Searching for the best lower bound from a fixed number of operators: one C–S σ bond and one S–O σ bond of the molecule CH₃ClOS (SMILES OSCCl) with its O–S bond stretched to 2.70 Å

The molecule CH₃ClOS (SMILES OSCCl), with its O–S bond stretched from 1.64 to 2.70 Å. Bond lengths in Å: S–C 1.80. We keep 4 electrons in 4 localized RHF/cc-pVDZ orbitals, and freeze the other 46. Filled in the mean field: 1 = σ(S–C), 2 = σ(O–S). Empty: 3 = σ*(O–S), 4 = σ*(S–C).

Let a_p and b_p remove an up and a down electron from orbital p, and E_pq = a_p†a_q + b_p†b_q. Then H = Σ h_pq E_pq + ½ Σ (pq|rs) (E_pq E_rs − δ_qr E_ps) is defined by these rounded integrals, with h_pq = h_qp and (pq|rs) = (qp|rs) = (rs|pq). Any others are set to zero. That can drop small repulsion integrals, apart from their mean field, which we add to h. With that and the rounding, this H is only a model of the active space. Energies are in millihartree.
h11 = −1920, h22 = −1371, h33 = −1296, h44 = −1139, h12 = −21, h13 = 16, h14 = −32, h23 = 89, h24 = −19, h34 = 29
(11|11) = 628, (11|22) = 265, (11|33) = 309, (11|44) = 527, (22|22) = 449, (22|33) = 419, (22|44) = 256, (33|33) = 424, (33|44) = 298, (44|44) = 498
(12|12) = 9, (13|13) = 12, (14|14) = 128, (23|23) = 186, (24|24) = 8, (34|34) = 14
(11|12) = −3, (11|14) = −38, (11|23) = −98, (11|24) = 15, (11|34) = 2, (22|12) = 8, (22|13) = −9, (22|14) = 38, (22|23) = 97, (22|24) = −4, (22|34) = −12, (33|12) = 5, (33|13) = −4, (33|14) = 51, (33|23) = 43, (33|24) = −3, (33|34) = −5, (44|12) = −3, (44|14) = −48, (44|23) = −90, (44|24) = 12, (44|34) = 4
(12|13) = −9, (12|14) = 6, (12|23) = −2, (12|24) = 6, (12|34) = −9, (13|23) = −2, (13|24) = −8, (13|34) = 11, (14|23) = −28, (14|24) = −4, (23|24) = −10, (23|34) = −9, (24|34) = −9

E₀ is the lowest energy of this finite-basis H for 4 electrons with total spin 0. ⟨H⟩ is linear in the moments γ_pq = ⟨E_pq⟩ and Γ(pq|rs) = ⟨E_pq E_rs⟩ − δ_qr γ_ps, the spin-free one- and two-electron reduced density matrices (RDMs). As H is real, we can take the state to be real, with γ_pq = γ_qp and Γ(pq|rs) = Γ(rs|pq) = Γ(qp|sr). Minimizing ⟨H⟩ over all values of the moments that meet a chosen set of necessary conditions is a semidefinite program, and gives a lower bound (the variational 2-RDM method, or bootstrap).

Our operators are the excitations E_pq, the triplet excitations M_pq = √6 b_p†a_q, the singlet pairs S_pq = b_q a_p + b_p a_q, the triplet pairs T_pq = √6 a_q a_p, the hole pairs S† and T†, and c_p = √2 a_p and c†. The square roots only clear fractions. Averaging a state over all directions of its spin leaves γ and Γ unchanged, so we always do so, for trial states too. Then γ and Γ determine the averages of our operators' products. Normal ordering gives
⟨E_pq†E_rs⟩ = δ_pr γ_qs + Γ(qp|rs)
⟨M_pq†M_rs⟩ = 3δ_pr γ_qs − Γ(qp|rs) − 2Γ(qs|rp)
⟨S_pq†S_rs⟩ = Γ(pr|qs) + Γ(ps|qr)
⟨T_pq†T_rs⟩ = Γ(pr|qs) − Γ(ps|qr)
For holes, add 2δ_pq w_rs + 2δ_rs w_pq − δ_ps w_rq − δ_rq w_ps to each Γ(pq|rs), where w = δ − γ.

The N-representability conditions that we impose are:
- Sum rules, two for the number of electrons and one for the total spin: Σ γ_pp = 4, Σ_r Γ(pq|rr) = 3γ_pq and Σ_r Γ(pr|rq) = 0.
- Box bounds: 0 ≤ γ_pp ≤ 2, 0 ≤ Γ(pp|qq) ≤ 4, and any other γ is within ±1 and Γ within ±2.
- ⟨A†A⟩ ≥ 0 for each single operator A above.
- The square O†O has ⟨O†O⟩ ≥ 0 for every real combination O of the operators in a chosen basis, so that their moment matrix ⟨A†B⟩ is positive semidefinite. It has a block for each type of operator, and the constant 1 counts as type E. Complete blocks give the P (S, T), Q (S†, T†) and G (E, M) conditions.

This H is small enough to diagonalize, so we do that first. To make a trial state, we take the main kets of the exact lowest state, and optimize and round their amplitudes. This trial state, which we don't normalize, gives an upper bound. In its kets, pq creates the singlet pair a_p†b_q† + a_q†b_p†, and pp creates a_p†b_p†.
ψ = 200|11 22⟩ − 100|11 33⟩ − 18|22 44⟩ − 13|11 23⟩ + 9|33 44⟩ + 6|11 34⟩ − 4|12 34⟩ − 2|12 33⟩ + |14 33⟩ + |23 44⟩
Its energy is U ≈ −4569.588, and its correlation energy, counted from its first ket, is 107. The orbitals hold 1.98, 1.59, 0.41 and 0.02 electrons. By the gap we mean U minus the lower bound, and by a gain or loss a rise or fall of the lower bound. We also solve with complete blocks beforehand, and use that bound and E₀ to judge our progress and decide when to stop.

We start with the operators that come nearest to annihilating ψ, those whose ⟨A†A⟩ in ψ is under 0.3 times its average over all states with this number and spin:
Block E: E12, E13, E14, E24, E34, E44
Block M: all but M21, M23, M31, M32, M41, M42 and M43
Block S: S14, S23, S24, S34, S44
Block S†: S11†, S12†, S13†, S14†, S23†
Block T: all but T12 and T13
Block T†: all but T24† and T34†
Block c: c4
Block c†: c1†
The bound is then −5943.

We may add 8 operators, and want the smallest gap. We first choose them greedily. At each step we look for single operators or small groups that would rule out the current minimizer, and shortlist them, mainly by cheap estimates that use ψ. We try each candidate by solving again, and keep the one that raises the bound most per operator. Those that we show or work through are picked afterwards: the winner, and a sample that favours large gains and violations. Choices are made before rounding, and ties or very near ties are broken arbitrarily. Gains, losses and computed bounds follow from the rounded gaps, so a very small gain or loss shows as zero. Moments, matrix entries, weights and other diagnostics are each rounded from unrounded values, so they can disagree in the last digits, or show as zero when small. Numbers are computed in floating point unless they are called proved. Proved bounds are rounded outwards, and the windows between them come from the printed numbers, as do percentages. By the minimizer we mean the optimal moments, taken near their analytic centre if they aren't unique.

In tables, O combines the new operators, and perhaps some already in the basis, so that its square has a negative average at the minimizer.

Steps 1 to 3, showing only what we keep:
step | gap | add | O | ⟨O†O⟩ | in ψ | gain
1 | 1373 | M23 | M12 + M23 | −12 | 1.2 | 394
2 | 979 | M32 | M13 + M14 + M32 | −18 | 4.5 | 371
3 | 608 | M41 | M12 − M24 − M41 | −18 | 6.0 | 252

The dual solution is a certificate: it writes ⟨H⟩ as the bound plus nonnegative terms, such as weighted squares. A term's slack is its value in ψ, so the slacks add up to the gap and show where the bound, or ψ, falls short. In a tight certificate, an operator's square can therefore have a large weight only if the operator nearly annihilates ψ. A certificate's split into squares isn't unique, so squares that we quote in different places can come from different splits.

Step 4. The gap is 356. We try 32 candidates, and show 10.
(a) The minimizer has Γ(34|34) = −2 (0.00 in ψ; coefficient 14 in ⟨H⟩, counting every term with this moment), γ33 = 0.49, γ44 = 0.18, Γ(33|44) = 0.28 and Γ(34|43) = −0.05. For O = M34 − 0.9 M43,
⟨O†O⟩ = [3γ44 − 2Γ(33|44) − Γ(34|43)] + 0.81[3γ33 − 2Γ(33|44) − Γ(34|43)] + 5.4Γ(34|34) = 0.03 + 0.78 − 10.80 = −9.99, against 1.0 in ψ.
Adding M43 would constrain Γ(14|32), Γ(14|33) and Γ(34|34), whose box-bound terms have slack 95 + 42 + 28 = 165. It gains 160.
(b) The minimizer has Γ(12|12) = −2 (0.00 in ψ; coefficient 9 in ⟨H⟩), γ11 = 1.82, γ22 = 1.52, Γ(11|22) = 2.95 and Γ(12|21) = −1.38. For O = M12 − 0.9 M21,
⟨O†O⟩ = [3γ22 − 2Γ(11|22) − Γ(12|21)] + 0.81[3γ11 − 2Γ(11|22) − Γ(12|21)] + 5.4Γ(12|12) = 0.04 + 0.76 − 10.80 = −10.00, against 1.0 in ψ.
Adding M21 would constrain Γ(14|32) and Γ(12|12), whose box-bound terms have slack 95 + 18 = 113. It gains 152.
(c) The minimizer has Γ(14|33) = −2 (−0.01 in ψ; coefficient 102 in ⟨H⟩), Γ(13|34) = 0.92 (0.00 in ψ; coefficient 22 in ⟨H⟩), Γ(11|33) = 0.85 and Γ(13|31) = −0.26. For O = T34 − 0.9 T13,
⟨O†O⟩ = [Γ(33|44) − Γ(34|43)] + 0.81[Γ(11|33) − Γ(13|31)] − 1.8[Γ(13|34) − Γ(14|33)] = 0.33 + 0.90 − 5.26 = −4.03, against 1.0 in ψ.
Adding T13 would constrain Γ(14|32) and Γ(14|33), whose box-bound terms have slack 95 + 42 = 137. It gains 95.
Gains from other candidates: E23 → 79; E33 → 37; M42 → 141; S11 → 7; S22 and S33 → 63; S34† → 39; T24† → 95.
We keep M43, which moves an electron from σ*(O–S) to σ*(S–C) and flips its spin.

Step 5. The gap is 195.9. We try 24 candidates, and show 7.
Slack in each block or other part of the certificate, leaving out any that rounds to zero: box bounds 153, M 40, S 1, S† 2.
Terms with most slack, taking at most one from each block: 48(2 − Γ(14|23)) has 94; 12(2 + Γ(13|13)) has 24.
The off-diagonal moments that lower the minimizer's energy most, relative to ψ, are Γ(14|23) = 2 (0.03 in ψ; coefficient −56 in ⟨H⟩), Γ(14|14) = −0.53 (−0.18 in ψ; coefficient 128 in ⟨H⟩) and Γ(22|23) = −0.31 (−0.10 in ψ; coefficient 194 in ⟨H⟩).
The minimizer has Γ(24|24) = −2 (0.00 in ψ; coefficient 8 in ⟨H⟩), γ22 = 1.48, γ44 = 0.16, Γ(22|44) = 0.23 and Γ(24|42) = −0.01. For O = M24 − 0.7 M42,
⟨O†O⟩ = [3γ44 − 2Γ(22|44) − Γ(24|42)] + 0.49[3γ22 − 2Γ(22|44) − Γ(24|42)] + 4.2Γ(24|24) = 0.03 + 1.96 − 8.40 = −6.41, against 2.3 in ψ.
Adding M42 would constrain Γ(14|23) and Γ(24|24), whose box-bound terms have slack 94 + 16 = 110. It gains 95.5.
Other candidates:
add | O | ⟨O†O⟩ | in ψ | gain
E21 | E12 + 0.9 E21 | −3.1 | 0.34 | 16.0
E32 | E14 − 0.7 E32 | −1.9 | 0.76 | 70.8
M21 | M12 − 0.9 M21 | −10 | 1.0 | 25.7
S22 | S44 + 0.7 S22 | −4.2 | 1.6 | 23.8
S33† | S11† + 0.7 S33† | −4.1 | 1.6 | 28.8
S34† | S12† − 0.5 S34† | −0.49 | 0.34 | 11.6
We keep M42, which moves an electron from σ(O–S) to σ*(S–C) and flips its spin.

Step 6. The gap is 100.4. We try 26 candidates, and show 10.
Terms with most slack: the square of M14 − 0.46 M33 − 0.42 M22 − 0.35 M44 + … with weight 58 has 27; 12(2 + Γ(13|13)) has 24; 9.0(2 + Γ(12|12)) has 18.
(a) The minimizer has Γ(13|13) = −2 (0.00 in ψ; coefficient 12 in ⟨H⟩), Γ(12|12) = −2 (0.00 in ψ; coefficient 9 in ⟨H⟩), Γ(11|11) = 1.60, Γ(22|22) = 1.34, Γ(23|23) = −0.84 and Γ(33|33) = 0.41. For O = S11 + S33 + 0.8 S22,
⟨O†O⟩ = 2Γ(11|11) + 2Γ(33|33) + 1.28Γ(22|22) + 4Γ(13|13) + 3.2Γ(12|12) + 3.2Γ(23|23) = 3.20 + 0.82 + 1.72 − 8.00 − 6.40 − 2.69 = −11.35, against 4.2 in ψ.
Adding S11, S22 and S33 would constrain Γ(13|13) and Γ(12|12), whose box-bound terms have slack 24 + 18 = 42. They gain 60.6, and separately they gain 7.3, 11.0 and 3.4.
(b) The minimizer has γ11 = 1.75 and γ22 = 1.51. For O = S11† + 0.9 S22†,
⟨O†O⟩ = [4 − 4γ11 + 2Γ(11|11)] + 0.81[4 − 4γ22 + 2Γ(22|22)] + 3.6Γ(12|12) = 0.20 + 0.52 − 7.20 = −6.48, against 0.68 in ψ.
Adding S22† would constrain Γ(12|12), whose box-bound term has slack 18. It gains 33.5.
(c) The minimizer has Γ(11|22) = 2.87 and Γ(12|21) = −1.30. For O = M12 − 0.9 M21,
⟨O†O⟩ = [3γ22 − 2Γ(11|22) − Γ(12|21)] + 0.81[3γ11 − 2Γ(11|22) − Γ(12|21)] + 5.4Γ(12|12) = 0.09 + 0.66 − 10.80 = −10.05, against 1.0 in ψ.
Adding M21 would constrain Γ(12|12), whose box-bound term has slack 18. It gains 19.9.
Gains from other candidates: E21 → 18.4; E32 → 2.2; M31 → 31.2; S22 → 11.0; S33† → 28.9; S44† → 13.1; T13 → 0.7.
We keep S22†, which puts a singlet pair into σ(O–S). To see why S23† and S22† go together, note that S23†|11 23⟩ = −S22†|11 33⟩. These kets have amplitudes −13 and −100 in ψ, so they cancel in S23† + 0.13 S22†. Its square averages to 0.0021 in ψ, against 0.015 for S23† alone. The new certificate has S22† in the square of S23† − 0.52 S14† + 0.18 S22† + 0.09 S13† + …, with weight 150, and its cross terms with S22† supply 107 of the coefficient 194 of Γ(22|23) in ⟨H⟩.

Steps 7 and 8, showing only what we keep:
step | gap | add | O | ⟨O†O⟩ | in ψ | gain
7 | 66.9 | S33† | S11† + 0.7 S33† | −3.9 | 1.6 | 31.8
8 | 35.1 | E32 | E14 − 0.3 E32 | −0.13 | 0.14 | 4.6

With 8 operators added, the bound is −4600.1 and the gap is 30.5.

Later choices can make earlier ones redundant, so we next try swaps. We take out each of the added operators in turn, try up to 20 likely others in its place, and list the best of them. For up to seven rounds we make the best swap, unless it gains very little. After the first round, a table may show only the best swap and a random sample of the others.

Swap 1. The gap is 30.5.
Slack by part: E 4.3, M 23.0, S 0.8, S† 2.2, T 0.1, T† 0.1.
Terms with most slack: the square of M14 + 0.93 M12 − 0.38 M33 + 0.34 M13 + … with weight 45 has 10; the square of E14 + 0.49 E24 − 0.25 E32 − 0.13 E44 + … with weight 49 has 4.3.
Off the diagonal, the energy is lowered most by Γ(14|14) = −0.38 (−0.18 in ψ; coefficient 128 in ⟨H⟩), Γ(14|23) = 0.33 (0.03 in ψ; coefficient −56 in ⟨H⟩) and Γ(14|32) = 0.26 (−0.02 in ψ; coefficient −56 in ⟨H⟩).
take out | gap without it | put in | gap then
E32 | 35.1 | M21 | 31.0
M23 | 59.6 | E23 | 27.52
M32 | 36.3 | E23 | 24.87
M41 | 277.4 | S11 | 29.83
M42 | 54.0 | S44† | 35.6
M43 | 149.7 | E23 | 51.2
S22† | 67.1 | M21 | 45.1
S33† | 63.6 | M31 | 37.0
Without M32, the minimizer has Γ(14|32) = 0.28 (−0.02 in ψ; coefficient −56 in ⟨H⟩), Γ(14|23) = 0.33 (0.03 in ψ; coefficient −56 in ⟨H⟩), γ22 = 1.56, γ33 = 0.42, γ44 = 0.12, Γ(14|41) = −0.02, Γ(23|23) = −0.81 and Γ(23|32) = 0.00. For O = E14 − E23 − 0.6 E32,
⟨O†O⟩ = [γ44 + Γ(14|41)] + [γ33 + Γ(23|32)] + 0.36[γ22 + Γ(23|32)] − 2Γ(14|32) − 1.2Γ(14|23) + 1.2Γ(23|23) = 0.10 + 0.42 + 0.56 − 0.56 − 0.40 − 0.97 = −0.85, against 0.052 in ψ.
We swap M32 for E23.

Swap 2. The gap is 24.87.
take out | gap without it | put in | gap then
E32 | 56.6 | M32 | 34.5
M41 | 273.7 | S11 | 25.99
M42 | 60.6 | E42 | 32.0
M43 | 58.0 | S44† | 23.93
S22† | 85.4 | M32 | 50.1
Without M43, the minimizer has Γ(34|34) = −2 (0.00 in ψ; coefficient 14 in ⟨H⟩), γ22 = 1.56, γ33 = 0.42, γ44 = 0.10, Γ(22|22) = 1.54, Γ(23|23) = −0.79, Γ(24|24) = −0.14, Γ(33|33) = 0.34 and Γ(44|44) = 0.08. For O = S33† + 0.8 S22† + 0.8 S44†,
⟨O†O⟩ = [4 − 4γ33 + 2Γ(33|33)] + 0.64[4 − 4γ22 + 2Γ(22|22)] + 0.64[4 − 4γ44 + 2Γ(44|44)] + 3.2Γ(23|23) + 3.2Γ(34|34) + 2.56Γ(24|24) = 3.00 + 0.54 + 2.41 − 2.53 − 6.40 − 0.36 = −3.34, against 3.7 in ψ.
We swap M43 for S44†.

Swap 3. The gap is 23.93.
take out | gap without it | put in | gap then
E23 | 122.6 | M43 | 32.1
E32 | 54.0 | M32 | 35.4
M23 | 71.7 | S24† | 23.92
M41 | 48.9 | S24† | 21.20
M42 | 91.2 | S34† | 33.5
S22† | 91.2 | M32 | 56.4
Without M41, the minimizer has Γ(12|14) = −2 (0.00 in ψ; coefficient 12 in ⟨H⟩), γ11 = 1.94, γ22 = 1.57, γ44 = 0.07, Γ(11|11) = 1.94, Γ(22|44) = 0.05 and Γ(24|42) = −0.02. For O = S11† + S24†,
⟨O†O⟩ = [4 − 4γ11 + 2Γ(11|11)] + [2 − γ22 − γ44 + Γ(22|44) + Γ(24|42)] + 4Γ(12|14) = 0.12 + 0.39 − 8.00 = −7.49, against 0.43 in ψ.
We swap M41 for S24†.

Swap 4. The gap is 21.20.
Slack by part: E 1.2, M 8.7, S 1.3, S† 10.0.
Terms with most slack: the square of S11† + 0.39 S22† − 0.25 S14† + 0.22 S33† + … with weight 130 has 7; the square of M13 + 0.78 M12 + 0.38 M24 + 0.33 M22 + … with weight 51 has 6.
Off the diagonal, the energy is lowered most by Γ(14|33) = −0.21 (−0.01 in ψ; coefficient 102 in ⟨H⟩), Γ(14|14) = −0.32 (−0.18 in ψ; coefficient 128 in ⟨H⟩) and Γ(22|23) = −0.14 (−0.10 in ψ; coefficient 194 in ⟨H⟩).
take out | gap without it | put in | gap then
E23 | 61.6 | T13 | 33.8
E32 | 61.3 | M32 | 37.0
M23 | 25.21 | S34† | 20.06
M42 | 70.2 | S34† | 30.2
S24† | 48.9 | S11 | 22.97
S33† | 107.1 | M32 | 71.8
Without M23, the minimizer has Γ(13|24) = 0.53 (0.03 in ψ; coefficient −16 in ⟨H⟩) and Γ(23|24) = 0.31 (0.05 in ψ; coefficient −20 in ⟨H⟩). For A = S12†, B = S34† and C = S22†,
⟨A†A⟩ = 2 − γ11 − γ22 + Γ(11|22) + Γ(12|21) = 0.03
⟨A†B⟩ = Γ(13|24) + Γ(14|23) = 0.55, ⟨B†B⟩ = 2 − γ33 − γ44 + Γ(33|44) + Γ(34|43) = 1.57
⟨A†C⟩ = −2γ12 + 2Γ(12|22) = −0.08, ⟨B†C⟩ = 2Γ(23|24) = 0.61, ⟨C†C⟩ = 4 − 4γ22 + 2Γ(22|22) = 0.78
So O = A − 0.4B + 0.3C has ⟨O†O⟩ = −0.28, against 0.25 in ψ.
We swap M23 for S34†.

Swap 5. The gap is 20.06.
take out | gap without it | put in | gap then
E23 | 101.7 | E43 | 31.9
E32 | 54.0 | E41 | 34.8
M42 | 30.9 | E43 | 14.70
S33† | 111.0 | S33 | 76.2
S34† | 25.21 | M23 | 21.20
Without M42, the minimizer has Γ(34|34) = −1.76 (0.00 in ψ; coefficient 14 in ⟨H⟩), γ33 = 0.34, γ44 = 0.06 and Γ(34|43) = −0.01. For O = E34 + 0.9 E43,
⟨O†O⟩ = [γ44 + Γ(34|43)] + 0.81[γ33 + Γ(34|43)] + 1.8Γ(34|34) = 0.05 + 0.27 − 3.17 = −2.85, against 0.35 in ψ.
We swap M42 for E43.

Swap 6. The gap is 14.70.
take out | gap without it | put in | gap then
E23 | 34.8 | E41 | 24.93
E32 | 99.6 | T12 | 33.4
E43 | 30.9 | M43 | 16.59
S22† | 256.2 | M23 | 85.2
S24† | 42.3 | S11 | 15.50
S33† | 78.7 | M31 | 54.5
S34† | 56.3 | M42 | 22.52
S44† | 280.2 | M41 | 42.4
These swaps would gain very little, if anything, so we stop.

A greedy search favours the blocks that it has already opened. So for each block that lacks more than 4 operators at the start, we also try filling it first, and using the others only once it stops gaining. In both stages we undo any last steps that gain little per operator. These are the operators picked, with the gap after each:
Block E first: E23, E32 and E33 → 501; E41 → 262.2; E43 → 197.0; E42 → 143.1; E22 → 101.2; the constant → 75.4.
Block M first: M23 → 979; M32 → 608; M41 → 356; M43 → 195.9; M42 → 100.4; M31 → 69.2; M21 → 46.9; S22† → 32.9.
Block S first: S33 → 1037; S22 → 703; S11 → 416; S13 → 267.8; S12 → 178.6; E23 and E32 → 26.40; S22† → 18.53.
Block S† first: S22†, S33† and S44† → 510; S24† → 289.2; S34† → 182.6; E43 → 102.6; T12 → 34.3; M21 → 29.50.
We also try a beam search, with a tighter shortlist. It extends each basis by only its most promising candidates, and keeps the best four such bases of each size, counting those with equal gaps as one. It picks these, with the gap after each: M23 → 979; M32 → 608; S44† → 374; M21 → 195.6; M31 → 102.5; E43 → 62.7; M42 → 36.0; S11 → 27.49.

We can also work downwards, by completing blocks and then repeatedly dropping the new operators that the certificate needs least, until few enough are left:
blocks completed | new operators | gap with them all | left after pruning | gap
all | 38 | 1.308 | 1, E22, E23, E32, E33, M41, S22†, S33† | 123.0
We also try completing block E, but even that doesn't beat the greedy choice, so we don't prune it.

The best choice that we kept is E23, E32, E43, S22†, S24†, S33†, S34† and S44†, with a gap of 14.70 against the greedy 30.5. It has 3 operators in common with the greedy choice.

Completing every block, which gives all of P, Q and G, would leave a gap of 1.308. Adding the T1 and T2 conditions as well, ⟨O†O + OO†⟩ ≥ 0 for every cubic O, would leave 0.175.

The sum-of-squares certificate for the conditions that we chose, rounded to rational numbers and verified in exact arithmetic, proves E₀ ≥ −4584.29. These are some of its main squares:
weight | operator | slack
193 | S11† − 0.21 S14† + 0.17 S44† − 0.05 S12† + … | 4.4
148 | S23† + 0.18 S22† − 0.14 S14† − 0.09 S24† + … | 0.6
100 | S12† − 0.87 S13† − 0.08 S34† − 0.05 S24† + … | 1.7
70 | S22† + 0.5 S33† − 0.1 S13† − 0.08 S34† + … | 0.2
41 | E23 − 0.79 E14 + 0.57 E32 + 0.38 E12 + … | 2.1
31 | E12 + 0.71 E13 − 0.35 E43 + 0.34 E24 + … | 1.5
Note that S11†|22 44⟩ = S44†|11 22⟩. These kets have amplitudes −18 and 200 in ψ, so they cancel in S11† + 0.09 S44†. Its square averages to 0.00001 in ψ, against 0.032 for S11† alone.
Since S14† puts an electron into the nearly full σ(S–C), it nearly annihilates ψ, and its square averages to only 0.0009 there.
Note that S12†|12 34⟩ = −2 S34†|11 22⟩. These kets have amplitudes −4 and 200 in ψ, so they cancel in S12† − 0.04 S34†. Its square averages to 0.0034 in ψ, against 0.0061 for S12† alone.

With the trial state, we have proved −4584.29 ≤ E₀ ≤ −4569.58, a window of 14.71, or 14% of ψ's correlation energy. Our earlier diagonalization gave E₀ ≈ −4569.76, so the lower bound is off by 14.53 and the upper by 0.18.